The first gap of a non-separable three-dimensional optical lattice, without searching the zone

An atom in the infinite continuum has H = −(∂x² + 2∂y² + ∂z²) + V, of period 2π in each coordinate, with

V = −0.6 C₁ − 0.6 C₂ − 0.8 C₃ − 0.8 C₄
C₁ = cos x
C₂ = cos y
C₃ = cos z
C₄ = cos x cos y cos 2z

All quantities are dimensionless, and Eₙ(k) is the nth Bloch level. Bound Δ = min E₂(k) − max E₁(k).

Bounds are rounded outwards (lower ones down, upper ones up). Percentages and bounds on Δ come from the printed numbers.

First compare with separable potentials. For factors in [−1, 1], a product falls short of 1 by at most the sum of their shortfalls, and is at most the mean of their squares. Both bounds are exact at the origin:

−2 + cos x + cos y + cos 2z ≤ C₄ ≤ 1/2 + (1/6) cos 2x + (1/6) cos 2y + (1/6) cos 4z
V ≥ V₋ = −0.4 − 0.6 cos x − (2/15) cos 2x − 0.6 cos y − (2/15) cos 2y − 0.8 cos z − (2/15) cos 4z
V ≤ V₊ = 1.6 − 1.4 cos x − 1.4 cos y − 0.8 cos z − 0.8 cos 2z

Their bands are sums of one-dimensional bands, whose edges are periodic or antiperiodic levels. Leaving out the constants:

axis | V₋: band 1 starts above | V₋: band 2 starts above | V₊: band 1 ends below
x | −0.174 | 0.516 | −0.624
y | −0.092 | 0.784 | −0.302
z | −0.263 | 0.554 | −0.431

So E₁ ≤ 1.6 − 0.624 − 0.302 − 0.431 = 0.243 and, exciting along x, E₂ ≥ −0.4 + 0.516 − 0.092 − 0.263 = −0.239. These bounds overlap, so they don't decide whether there is a gap.

Next put walls at x, y, z = ±π. Every Bloch state is allowed by free (Neumann) walls, and every state within hard (Dirichlet) walls obeys any Bloch condition. So at all k, E₂ is at least the second free level N₂, and E₁ at most the first hard level D₁. The box's states separate by parity. Term by term, V ≥ v = −(0.6×1 + 0.6×1 + 0.8×1 + 0.8×1) = −2.8.

The factor cosⁿ(x/2) vanishes on the walls, and has ⟨−∂x²⟩ = n²/(8n − 4) and ⟨cos hx⟩ = n!²/[(n − h)!(n + h)!]. The product with n = 2, 1 and 2 has kinetic energy 1/3 + 1/2 + 1/3, and ⟨C₁⟩ = 2/3, ⟨C₂⟩ = 1/2, ⟨C₃⟩ = 2/3 and ⟨C₄⟩ = 1/18. So D₁ ≤ −0.111.

N₂ is the least of the second all-even free level and the other parities' lowest ones.

In large bases of sines and cosines, Ritz's method and a Schur complement, with V ≥ −2.8 on the omitted functions, give:

walls | first function | its energy | lowest level | second level
free | 1 | 0 | [−0.537, −0.536] | [0.761, 0.762]
free | sin(z/2) | 0.65 | [0.314, 0.315] | –
free | sin(y/2) | 0.8 | [0.364, 0.365] | –
free | sin(x/2) | 0.55 | [0.14919, 0.14920] | –
free | sin(y/2) sin(z/2) | 1.45 | [1.123, 1.124] | –
free | sin(x/2) sin(z/2) | 1.2 | [0.939, 0.940] | –
free | sin(x/2) sin(y/2) | 1.35 | [0.988, 0.989] | –
free | sin(x/2) sin(y/2) sin(z/2) | 2 | [1.840, 1.841] | –
hard | cos(x/2) cos(y/2) cos(z/2) | 0 | [−0.19173, −0.19172] | –

So N₂ ≥ 0.14919, from the sin(x/2) level, D₁ ≤ −0.19172, and Δ ≥ 0.34091. Conversely, E₂ ≤ 0.14920 at k = (1/2, 0, 0) and E₁ ≥ −0.19173 at (1/2, 1/2, 1/2), so Δ ≤ 0.34093. Reflected in the walls, a box's states are Bloch states, and here the walls lose nothing within the precision. Smaller bases, with at least one function for each level, fall short of that upper bound on Δ as follows.

kinetic energy up to | free functions | N₂ ≥ | D₁ ≤ | Δ ≥ | relative shortfall | time
1 | 10 | −1.71 | 0.01 | −1.72 | 605% | 26 ms
2.5 | 26 | −0.19 | 0.01 | −0.20 | 159% | 0.3 s
5 | 59 | 0.141 | −0.171 | 0.312 | 8.5% | 91 ms
10 | 138 | 0.1489 | −0.1886 | 0.3375 | 1.0% | 0.1 s
20 | 343 | 0.14919 | −0.19171 | 0.34090 | 0.0088% | 0.2 s

Moving one pair of walls to 0 and 2π gives N₂ ≥ −0.473 and D₁ ≤ 0.474 for x; N₂ ≥ −0.289 and D₁ ≤ 0.493 for y; N₂ ≥ −0.495 and D₁ ≤ 0.685 for z. Each of these fails to separate the bands.